Bazley's matrices for the lowest S state of two particles of masses 3 and 1 around a charge 20

In the continuum, with a fixed nucleus, in units of 1/20 bohr and 400 hartree,
H = p₁²/6 + p₂²/2 − 1/r₁ − 1/r₂ + 1/(20r₁₂).
Bound E, the bottom of the spectrum with L = 0 and even parity.

Final and intermediate bounds are rounded outwards (lower ones down, upper ones up), with their coefficients rounded in the safe direction. Gaps come from the printed bounds.

1. No repulsion. The lowest S levels Eₖ are −2 (1s1s), −13/8 (1s2s), −14/9 (1s3s) and −49/32 (1s4s), with the continuum at −3/2, so E ≥ −2. The radial functions, before normalizing, are
1s of particle 1: e^(−3r); 1s of particle 2: e^(−r); 2s of particle 2: (2 − r)e^(−r/2); 3s of particle 2: (27 − 18r + 2r²)e^(−r/3).

2. The matrix B of r₁₂. With x < y the two radii, r₁₂'s Legendre series contains (x²/(3y) + y)P₀. Call the radial integrals Dₖ. For example, particle 1's 1s cloud, spherically averaged, lies at a mean distance r + 1/(9r) − (1/(9r) + 1/6)e^(−6r) from a point at radius r.
B₁₁ = D₀ = 205/128
B₁₂ = D₀ ≈ −0.538737
B₂₂ = D₀ ≈ 6.02663
B₁₃ = D₀ ≈ −0.233340
B₂₃ = D₀ ≈ −1.84372
B₃₃ = D₀ ≈ 13.5120

3. Projecting the repulsion. On any span of these states, 1/(20r₁₂) ≥ B⁻¹/20 by Cauchy–Schwarz, while states outside it keep at least the next bare level. With 1s1s alone, B₁₁ ≤ 1.6016 gives E ≥ min(−2 + 1/(20·1.6016), −13/8) = −7883/4004 ≥ −1.96879.
For more states, let M = 20B + diag(1/(Eₖ − e)). By Sylvester's law of inertia, the projected operator has as many levels below e as there are Eₖ < e, less the number of M's negative pivots. Each M below comes from the rounded B, and its pivots have the same signs with the exact B.
With 1s2s added, at e = −1.96784, above one bare level, M ≈ [0.93672, −10.774740; −10.774740, 123.44941] has pivots 0.94, −0.49. So E ≥ −1.96784.
With 1s3s added, at e = −1.96760, above one bare level, M ≈ [1.16705, −10.774740, −4.666800; −10.774740, 123.45146, −36.87440; −4.666800, −36.87440, 272.6669] has pivots 1.17, 24.0, −12.7. So E ≥ −1.96760.
Likewise, at e = −1.61603, above two bare levels, M ≈ [29.42688, −10.774740, −4.666800; −10.774740, 9.04988, −36.87440; −4.666800, −36.87440, 286.7759] has pivots 29.4, 5.10, −5.59, so the second S level is at least −1.61603.

4. A trial state. Couple the orbitals e^(−19r) (s) and e^(−6r) (s), which have ⟨p²⟩ = 361 and 36, and ⟨1/r⟩ = 19 and 6.
The first has the potential 1/r − (1/r + 19)e^(−38r), which over the second's radial density 864r²e^(−12r) gives F⁰ ≈ 6 − 0.3456 − 0.26266 = 5.39174.
Multiplying the exponents by t gives ⟨H⟩ ≤ 78.16667t² − 24.73041t, whose minimum at t ≈ 0.1582 proves E ≤ −1.95605.

Result: −1.9676 ≤ E ≤ −1.95605. Relative to the trial energy's rise above step 1, 0.04395, the gaps are 29.0% (one state), 26.8% (two states) and 26.3% (three states). A large basis gives −1.95627 (uncertified), 0.01133 above the lower bound and 0.00022 below the upper. Removing the outer particle within this sector takes between 182.4 and 187.1 hartrees.